Bazley's bounds for two electrons on a sphere, with screened Coulomb repulsion

Two electrons on the surface of a sphere in ℝ³ have H = −½(∇₁² + ∇₂²) + V, with V = 5/(r + r³) along the chord r, for unit radius. E is the lowest level of symmetry ³D°, whose states are functions of r times (x₁y₂ − x₂y₁)(z₁ + z₂) + (x₁z₂ − x₂z₁)(y₁ + y₂).

Bounds are rounded outwards (lower ones down, upper ones up). Gaps and other percentages come from the printed numbers.

Write the state as f(r) times the free state with orbital momenta 1 and 2. On f, H = 4 + K + V, and means ⟨…⟩ have the weight r³(4 − r²)² on [0, 2]. Here Krᵏ = ¼k(k + 8) rᵏ − k(k + 2) rᵏ⁻², so Kr² = −8 + 5r² and Kr⁴ = −24r² + 12r⁴. ⟨Krᵏ⟩ = 0 and ⟨r⟩ = 128/105 give ⟨r²⟩ = 8/5, ⟨r³⟩ = 512/231, ⟨r⁴⟩ = 16/5, ⟨r⁵⟩ = 2048/429, ⟨r⁶⟩ = 256/35, ⟨r⁷⟩ = 8192/715, ⟨r⁸⟩ = 128/7, ⟨r⁹⟩ = 32768/1105 and ⟨r¹¹⟩ = 131072/1615.

K has eigenfunctions f₀ = 1, f₁ = 1 − (5/8)r² and f₂ = 1 − (3/2)r² + (7/16)r⁴, at 0, 5 and 12, and ⟨f₁²⟩ = ⟨1 − (5/4)r² + (25/64)r⁴⟩ = 1 − 2 + 5/4 = 1/4 and ⟨f₂²⟩ = ⟨1 − 3r² + (25/8)r⁴ − (21/16)r⁶ + (49/256)r⁸⟩ = 1 − 24/5 + 10 − 48/5 + 7/2 = 1/10. If P projects on the first n, Schwarz's inequality gives Bazley's V ≥ P(PV⁻¹P)⁻¹P. K plus this smaller operator is an n × n matrix with all other levels untouched, so its levels are lower bounds. V⁻¹ = (r + r³)/5 needs
⟨f₀|r + r³|f₀⟩ = ⟨r + r³⟩ = 128/105 + 512/231 = 3968/1155
⟨f₀|r + r³|f₁⟩ = ⟨r + (3/8)r³ − (5/8)r⁵⟩ = 128/105 + 64/77 − 1280/429 = −4672/5005
⟨f₁|r + r³|f₁⟩ = ⟨r − (1/4)r³ − (55/64)r⁵ + (25/64)r⁷⟩ = 128/105 − 128/231 − 160/39 + 640/143 = 15584/15015
⟨f₀|r + r³|f₂⟩ = ⟨r − (1/2)r³ − (17/16)r⁵ + (7/16)r⁷⟩ = 128/105 − 256/231 − 2176/429 + 3584/715 = 256/5005
⟨f₁|r + r³|f₂⟩ = ⟨r − (9/8)r³ − (3/4)r⁵ + (141/128)r⁷ − (35/128)r⁹⟩ = 128/105 − 192/77 − 512/143 + 9024/715 − 1792/221 = −87424/255255
⟨f₂|r + r³|f₂⟩ = ⟨r − 2r³ + (1/8)r⁵ + (29/16)r⁷ − (287/256)r⁹ + (49/256)r¹¹⟩ = 2126336/4849845.
Normalized, V⁻¹ ≈ [[0.6871, −0.3734, 0.03235], [−0.3734, 0.8303, −0.4332], [0.03235, −0.4332, 0.8769]], which is inverted before rounding.
n = 1 gives the level 5/(3968/1155) ≈ 1.455 < 5, so E − 4 ≥ 1.455.
For n = 2, inverting and adding K gives [[1.926, 0.866], [0.866, 6.594]], with lowest eigenvalue 4.26 − √(2.334² + 0.866²) ≈ 1.771 < 12, so E − 4 ≥ 1.770.
For n = 3, inverting and adding K gives [[2.0893, 1.2117, 0.5216], [1.2117, 7.3254, 1.1042], [0.5216, 1.1042, 13.6667]], with lowest eigenvalue 1.816 < 21, so E − 4 ≥ 1.816.

Rayleigh–Ritz in the same functions gives upper bounds. Here are the bounds on E − 4, with gaps relative to V's shift of this level, about 1.83.
n | lower | upper | gap
1 | 1.455 | 2.214 | 41%
2 | 1.770 | 1.852 | 4.5%
4 | 1.8258 | 1.8329 | 0.39%
8 | 1.83092 | 1.83169 | 0.042%
16 | 1.831504 | 1.831602 | 0.0054%
32 | 1.831583 | 1.831596 | 0.00071%
The last step divides the gap by 0.0054/0.00071 ≈ 7.6 ≈ 2^2.9, and 92% of the rest is the lower bound's, measured from the middle of the final enclosure. Even functions miss the cusp f′(0)/f(0) = 5/3. Inner projections and Rayleigh–Ritz on 8 powers of r, odd ones included (40 ms), give 1.8315949847 ≤ E − 4 ≤ 1.8315949895. Altogether 5.8315949847 ≤ E ≤ 5.8315949895.